A donor with three different masses

The masses along x, y and z are 1, 5/3 and 4. In effective atomic units H = ½p_x² + 0.3p_y² + 0.125p_z² − 1/r. Enclose E, the lowest level with even parity under x → −x, odd parity under y → −y and odd parity under z → −z, in the 3D continuum.

Bounds are rounded outwards (lower ones down, upper ones up), and each ε up to which W ≥ 0 is proved is rounded down. Gaps and percentages come from the printed numbers.

Lowering every inverse mass to 0.25 leaves a Coulomb level with n = 3, so E ≥ −1/(2·0.25·3²) ≥ −0.2223. The kinetic energy contains 0.125(p_x² + p_y² + p_z²) and 0.175(p_x² + p_y²). Each can take part of the charge, as a Coulomb problem in 3 and 2 dimensions with n ≥ 3 and 3/2. Shares in the ratio 2.25 : 0.7875 give E ≥ −1/6.075 ≥ −0.1647. From above, the trial function r² e^(−λr) with nℓ, abs(m) = 3d, 1 has ⟨H⟩ = (71/280)λ² − (1/3)λ, and λ = 0.66 gives E ≤ −0.1095.

To prove E ≥ ε, show that H − ε has no negative eigenvalue. For a share t of the kinetic energy, write H − ε = [t(p² + λ²)/2 − 1/r] + W. The bracket is diagonal in the Sturmians, which are Coulomb functions with the common exponent λ and ⟨1/r⟩ = 1. Its entries are tλn − 1, with n = radial nodes + ℓ + 1, so only the first few are negative. W is a sum of squares ‖Xψ‖². Projecting each Xψ on a few Sturmians can only lower it, and leaves a finite matrix (Bazley–Fox).

Take t = 0.25, λ = 1.05 and ε = −0.1379, so that W = 0.375p_x² + 0.175p_y² + 0.0000875. Drop the last term, which is positive. Let c₁ to c₈ be ψ's coefficients on (nℓ, abs(m)) = (3d, 1), (4d, 1), (5d, 1), (5g, 3), (5g, 1), (6d, 1), (6g, 3), (6g, 1). The bracket is nonnegative on all others, and on these it gives
  −0.2125c₁² + 0.05c₂² + 0.3125c₃² + 0.3125c₄² + 0.3125c₅² + 0.575c₆² + 0.575c₇² + 0.575c₈².
Projected on n ≤ 5, the term in p_x² adds
  0.1641(c₁ + (2√6/15)c₂ − (√21/21)c₃ − √2 c₄ + (√14/7)c₅ − (√14/35)c₆ − (√5/5)c₇ + (√35/35)c₈)²
  + 0.1575(c₂ − (√21/14)c₆ − (√30/4)c₇ + (√210/28)c₈)².
The term in p_y² adds
  0.2328(c₁ + (17√6/114)c₂ − 0.1149c₃ + (25√2/76)c₄ + 0.5275c₅ − (2√14/133)c₆ + (5√5/76)c₇ + 0.1668c₈)²
  + 0.2466(c₂ + (9√14/119)c₃ − (√3/102)c₄ − (√21/238)c₅ − (4√21/119)c₆ + (5√30/68)c₇ + 0.4567c₈)²
  + 0.1668(c₃ − (√42/108)c₄ − (√6/36)c₅ + (√6/4)c₆ − (√105/54)c₇ − (√15/18)c₈)²
  + 0.1021(c₄ + (√10/10)c₇)²
  + 0.1021(c₅ + (√10/10)c₈)²
  + 0.09188(c₆)²
  + 0.09188(c₇)²
  + 0.09188(c₈)².
The sum has the diagonal 0.184, 0.503, 0.510, 0.794, 0.527, 0.755, 1.06, 0.790. Eliminating c₈ down to c₁ gives the pivots 0.790, 1.05, 0.747, 0.521, 0.764, 0.494, 0.410, 0.059. With no negative pivots, E ≥ −0.1379.

Now every square is projected on n ≤ N + 1 and ℓ ≤ max ℓ + 1. The upper bound is Rayleigh–Ritz's on n ≤ N, with its own λ, and both are checked in interval arithmetic.
N | max ℓ | functions | λ | t | lower | upper | gap/binding | seconds, given λ
3 | 2 | 1 | 1 | 0.25 | −0.1265 | −0.1095 | 0.14 | 0.05
4 | 3 | 2 | 0.95 | 0.24 | −0.1260 | −0.1095 | 0.14 | 0.04
5 | 4 | 5 | 1 | 0.238 | −0.11933 | −0.11769 | 0.014 | 0.04
7 | 6 | 14 | 1 | 0.23 | −0.118777 | −0.11858 | 0.0017 | 0.04
9 | 8 | 30 | 1.2 | 0.16 | −0.1186998 | −0.118679 | 1.8e-4 | 0.05
12 | 11 | 70 | 1.2 | 0.16 | −0.1186913 | −0.1186888 | 2.1e-5 | 0.06
16 | 12 | 154 | 1.5 | 0.1 | −0.118690069 | −0.118689934 | 1.1e-6 | 0.1
22 | 14 | 336 | 1.5 | 0.1 | −0.1186899955 | −0.1186899882 | 6.2e-8 | 0.3
The binding energy obeys 0.1186899882 ≤ −E ≤ 0.1186899955, and relative gaps use its lower end. The earlier lower bounds fall short of the best upper one by 87% (heaviest mass), 39% (split charge) and 16% (the worked projection).

At N = 12 and ε = −0.1186913, W = 0.42p_x² + 0.22p_y² + 0.045p_z² + 0.0034913. Without the term in p_x², the bound is −0.155; without p_y², the bound is −0.205; without p_z², the bound is −0.137.

Keeping only the lowest angular momenta, at N = 12 and the same λ, with t searched afresh:
max ℓ | its weight in ψ at N = 22 (uncertified) | lower | upper
2 | 0.9204 | −0.130 | −0.1095
4 | 0.0747 | −0.11944 | −0.11779
6 | 0.0046 | −0.118737 | −0.118617
8 | 2.7e-4 | −0.1186940 | −0.1186840

At N = 12 and λ = 1.2, a small t leaves more Sturmians with tλn < 1, and a large t makes W ≥ 0 fail sooner:
t | 1/(tλ) | W ≥ 0 is proved up to ε = | lower
0.02 | 41.7 | −0.0144 | none found
0.04 | 20.8 | −0.0288 | none found
0.09 | 9.26 | −0.0648 | −0.1186919
0.16 | 5.21 | −0.1152 | −0.1186913
0.2 | 4.17 | −0.1440 | −0.1441

The best Ritz function's moments (uncertified), with the first trial's in brackets, are ⟨1/r⟩ ≈ 0.237 (0.220), ⟨x²⟩ ≈ 6.43 (4.59), ⟨y²⟩ ≈ 13.8 (13.8), ⟨z²⟩ ≈ 7.92 (13.8), ⟨p_x²⟩ ≈ 0.0455 (0.0622), ⟨p_y²⟩ ≈ 0.187 (0.187) and ⟨p_z²⟩ ≈ 0.318 (0.187).

Other levels, bounded the same way:
sector | level | lower | upper | level − E ≥ | ≤
even in x, even in y, even in z | 1 | −0.89944 | −0.89934 | −0.78076 | −0.78065
even in x, even in y, odd in z | 1 | −0.29923 | −0.29921 | −0.18055 | −0.18052
even in x, odd in y, even in z | 1 | −0.21647 | −0.21646 | −0.09779 | −0.09777

Varying the mass along z:
mass along z | binding at least | at most
1.2 | 0.07421 | 0.07422
2.8 | 0.10474 | 0.10475
4 | 0.11868 | 0.11869
5.6 | 0.13217 | 0.13218